Frustrating spins 3/2 on a bow tie

All 5 sites have spin s = 3/2. H = Σ J Sᵢ·Sⱼ over 6 bonds:
J = 2 on 2–3
J = 1 on 1–3, 1–4, 1–5
J = x on 1–2, 4–5
As x rises from 0, bound the first point x* at which the ground state's total spin changes.

Bounds are rounded outwards (lower ones down, upper ones up), and the intercepts and slopes of the states' lines are rounded up. Percentages come from the printed bounds.

Write H = A + xB. For x ≤ 0, Lieb–Mattis applies to the sublattices {1,2} and {3,4,5}, of spins 2×3/2 = 3 and 3×3/2 = 9/2, so S = 3/2. Let E be the lowest energy with S = 3/2, and F that of the other 7 sectors. Certified diagonalization (<0.1 s) gives, at x = 0:
S | multiplets | energy ≥ | slope ⟨B⟩ ≤
1/2 | 20 | −13.291 | 1.136
3/2 | 34 | −14.746 | 4.097
5/2 | 36 | −13.398 | 3.721
7/2 | 30 | −10.879 | 3.879
9/2 | 20 | −7.201 | 4.176
The 3 sectors left out have energy ≥ −2.348.

Split B into solvable pieces:
  S₁·S₂ ≥ −(3/2)×(3/2 + 1) = −3.75
  S₄·S₅ ≥ −(3/2)×(3/2 + 1) = −3.75
So B ≥ −3.75 − 3.75 = −7.5. By Weyl, F ≥ −13.398 − 7.5x while E's state at x = 0 gives E ≤ −14.745 + 4.097x, so x* ≥ 1.347/11.597 ≥ 0.116.

E and F are concave, so they lie above their chords and below their states' lines ⟨A⟩ + x⟨B⟩. The spin holds while one of E's lines is under F's chords, and has changed once one of F's lines is under E's chords. A coarse scan first finds the spin changed at x = 0.5, so start there.
x = 0.5: E ≥ −12.787 with line −14.615 + 3.658x, and F ≥ −12.809 (S = 1/2) with line −13.165 + 0.714x.
  −14.615 + 3.658x minus F's chord is −1.217 at 0 and 0.023 at 0.5, so x* ≥ 0.5×1.217/1.24 ≥ 0.4907.
  −13.165 + 0.714x minus E's chord is 1.581 at 0 and −0.021 at 0.5, so x* ≤ 0.5×1.581/1.602 ≤ 0.4935.
x = 0.492: E ≥ −12.8156 with line −14.621 + 3.6698x, and F ≥ −12.8139 (S = 1/2) with line −13.1708 + 0.7256x.
  [0, 0.492] is safe: at worst, at 0.492, −12.815 < −12.814.
  −14.621 + 3.6698x minus F's chord is −0.0015584 at 0.492 and 0.0229 at 0.5, so x* ≥ 0.492 + 0.008×0.0015584/0.0244584 ≥ 0.4925.
  −13.1708 + 0.7256x minus E's chord is 0.0017952 at 0.492 and −0.021 at 0.5, so x* ≤ 0.492 + 0.008×0.0017952/0.0227952 ≤ 0.4927.

So 0.4925 ≤ x* ≤ 0.4927. The width is 0.041% of the lower end, and Weyl's bound reached 24% of that end. To first order in x, S = 1/2 would cross at (−13.291 + 14.746)/(4.097 − 1.136) ≈ 0.491. Classical spins start to cant near 0.500. Further diagonalization finds a ground state with S = 1/2 at x = 0.494, 0.5, 1, 1.5 and 2; S = 3/2 at x = 3, 5 and 10.